Sums of squares for a spin-½ chain with XIZ, XXX and YXY terms

Each site n ∈ ℤ has a spin ½, with Pauli matrices Xₙ, Yₙ, Zₙ, and

H = Σₙ [XₙZₙ₊₂ + 1.5 XₙXₙ₊₁Xₙ₊₂ + 0.5 YₙXₙ₊₁Yₙ₊₂].

Bound the ground-state energy per site, e, by writing H as a constant plus squares.

Bounds are rounded outwards (lower ones down, upper ones up), but values after ≈ are rounded to the nearest. Gaps come from the printed numbers.

Term by term, e ≥ −3. Anticommuting terms do better: (X₁Z₃ + 1.5X₁X₂X₃ + 0.5Y₂X₃Y₄)² = 3.5, so e ≥ −√3.5 ≥ −1.871.

A square A†A has a nonnegative mean, and a Pauli string's lies in [−1, 1]. Write ≃ for equality once summed over translates.
A = 12 + 4iX₂Y₃ + 3Z₂X₃ + 8X₁Z₃ + 9X₂X₃X₄ + 4Y₃X₄Y₅ has A†A = 330 + 72Z₂X₃ − 72Z₃X₄ + 192X₁Z₃ + 64X₁X₂X₃ + 216X₂X₃X₄ + 96Y₃X₄Y₅ ≃ 330 + 192X₁Z₃ + 280X₁X₂X₃ + 96Y₁X₂Y₃.
The summand of H is then ≃ (1/192) A†A − 55/32 + (1/24) X₁X₂X₃, so e ≥ −55/32 − 1/24 = −169/96 ≈ −1.7604.

Matrix-product states of bond dimension χ give e ≤ −1.626 (χ = 2) and −1.643 (χ = 4 to 32). The best product state found has −1.6072, which puts the correlation energy at about 0.0358. Gaps to −1.643 below are fractions of that.

A semidefinite program finds the best squares built from all strings, of limited length, in a window of sites, with leftover terms of H bounded by their size:

most factors | most sites spanned | window | strings | e ≥ | gap | time
1 | 1 | 4 | 13 | −3 | 38× | 0.02 s
1 | 1 | 12 | 37 | −3 | 38× | 0.03 s
2 | 2 | 4 | 40 | −1.863 | 615% | 0.03 s
2 | 2 | 10 | 112 | −1.790 | 411% | 0.3 s
2 | 3 | 6 | 100 | −1.690 | 131% | 0.2 s
3 | 3 | 4 | 112 | −1.750 | 299% | 0.1 s
3 | 3 | 6 | 208 | −1.657 | 39% | 3 s
2 | 3 | 10 | 184 | −1.681 | 106% | 3 s

So −1.657 ≤ e ≤ −1.643. The lower bound comes from the row (3, 3, 6), by a separate certificate that is not printed. The row (2, 3, 6) falls from −1.690 to −1.724 when the squares may not use Xₙ anywhere, −1.721 without XₙXₙ₊₁, −1.711 without XₙYₙ₊₂, −1.706 without XₙZₙ₊₁, −1.704 without YₙXₙ₊₁, −1.700 without XₙXₙ₊₂, −1.699 without YₙXₙ₊₂ and −1.695 without ZₙXₙ₊₁. Other strings, which it uses no more than these, were not tested.

uncertified mean | best row's optimum | trial state
XₙZₙ₊₂ | −0.225 | −0.243
XₙXₙ₊₁Xₙ₊₂ | −0.891 | −0.898
YₙXₙ₊₁Yₙ₊₂ | −0.192 | −0.107